Delsarte–Yudin bounds for 37 axes on ℝP² with the frame potential (1 − r²)^(5/2)

N = 37 undirected axes in ℝ³ act as classical particles. Two at an angle θ have the distance r = sin θ. The energy E sums (1 − r²)^(5/2) over all 666 pairs, and E₀ is its minimum. Particles may coincide.

Bounds are rounded outwards (lower ones down, upper ones up). Gaps and the slack on the trial come from the printed bounds, and shares of the slack are rounded so that they add up.

With t = cos²θ, a pair has f(t) = t^(5/2). The zonal polynomials of ℝP² are P₁ = (3t − 1)/2, P₂ = (35t² − 30t + 3)/8, P₃ = (231t³ − 315t² + 105t − 5)/16, P₄ = (6435t⁴ − 12012t³ + 6930t² − 1260t + 35)/128, P₅ = (46189t⁵ − 109395t⁴ + 90090t³ − 30030t² + 3465t − 63)/256, … By the addition theorem, each structure factor S_k = 1 + (2/37) Σ_pairs P_k(t) is a sum of squares. For h = Σ c_k P_k,
E = 684.5 c₀ − 18.5 h(1) + Σ_pairs (f − h) + 18.5 Σ_(k≥1) c_k S_k,
so E₀ ≥ 684.5 c₀ − 18.5 h(1) if h ≤ f and c₁, c₂, … ≥ 0. Numerically f = 0.167 + 0.521 P₁ + 0.281 P₂ + 0.0339 P₃ − 0.00316 P₄ + 0.000732 P₅ − 0.000242 P₆ + … The negative P₄ term rules out h = f.

Linear programs find h, and interval arithmetic proves h ≤ f. The dual optimum (uncertified) gives a particle w partners at each contact point t, and its first negative S_k shows the least degree worth trying next.
degree | t (w) with w ≥ 0.01 | f(t) | lower bound | next S_k ≤ −0.002 (k ≤ 30) | seconds
1 | 0.315 (36) | 0.056 | 37.0 | S₂ = −12 | 0.05
2 | 0 (15.9), 0.565 (20.1) | 0, 0.24 | 88.97 | S₃ = −9.7 | 0.04
3 | 0 (13.2), 0.429 (20.1), 1 (2.7) | 0, 0.121, 1 | 94.761 | S₅ = −1.5 | 0.05
5 | 0 (11), 0.044 (2.8), 0.438 (19.6), 1 (2.6) | 0, 0.0004, 0.127, 1 | 94.841 | S₉ = −0.88 | 0.06
9 | 0 (8.4), 0.019 (5.3), 0.437 (19.6), 1 (2.6) | 0, 5×10⁻⁵, 0.126, 1 | 94.842 | S₁₃ = −0.29 | 0.06
13 | 0 (7.7), 0.016 (6), 0.437 (19.7), 1 (2.6) | 0, 3×10⁻⁵, 0.126, 1 | 94.842 | S₁₇ = −0.18 | 0.08
18 | 0 (7.3), 0.013 (5.4), 0.029 (1), 0.437 (19.7), 1 (2.6) | 0, 2×10⁻⁵, 0.0001, 0.126, 1 | 94.842 | – | 0.09

The best of 300 descents puts the particles on 17 sites, to within r = 0.02: 10 sites holding 3 and 7 sites holding 1. Between sites t runs from 0 to 0.977. Its S_k start 0.00040, 0.0027, 0.056, 8.3, 0.71, 2.5. Its verified energy gives 94.842 ≤ E₀ ≤ 95.153. Random positions average 111.00, so the correlation energy (the amount that the upper bound saves) is 15.85. Relative to the correlation energy, the gap is 367% at degree 1, 39% at 2, 2.5% at 3, 2.0% at 5, 2.0% at 9, 2.0% at 13 and 2.0% at 18.

A short certificate is exactly
h = 0.16557 + 0.5173 P₁ + 0.2792 P₂ + 0.0349 P₃ + 0.003 P₅,
with h ≤ f proved on 13 subintervals. It has h(1) = 0.99997 against f(1) = 1, so E₀ ≥ 94.833. Its slack on the trial is 0.320. From unrounded values, the S_k supply 29.2% of that, including S₂ (4.3%), S₃ (11.4%) and S₅ (12.3%). The table shares out the rest, assigning the trial's pairs to the nearest local minimum of f − h.
t | P₁, P₂, P₃, P₅ | f | h | pairs | share of slack
0 | −0.5, 0.375, −0.313, −0.246 | 0 | −0.00002 | 195 | 1.6%
0.049 | −0.427, 0.202, −0.037, 0.174 | 0.00053 | 0.00052 | 89 | 4.5%
0.439 | 0.159, −0.428, −0.004, −0.067 | 0.12769 | 0.12769 | 331 | 34.2%
1 | 1, 1, 1, 1 | 1.00000 | 0.99997 | 51 | 30.5%

The same h gives E₀ ≥ 0.082785N² − 0.499985N for every N.
N | lower | trial's sites × occupancy | upper
35 | 83.912 | 10×3 + 5×1 | 84.210
36 | 89.289 | 10×3 + 6×1 | 89.620
37 | 94.833 | 10×3 + 7×1 | 95.153
38 | 100.542 | 10×3 + 1×2 + 6×1 | 100.889
39 | 106.416 | 3×4 + 8×3 + 3×1 | 106.763

Must particles come close? If all pairs have r ≥ r₀, h ≤ f is only needed there, and degree 30 gives E ≥ 94.933 for r₀ = 0.1, E ≥ 95.147 for r₀ = 0.2 and E ≥ 95.407 for r₀ = 0.3. The last exceeds the upper bound, so every ground state has a pair with r < 0.3.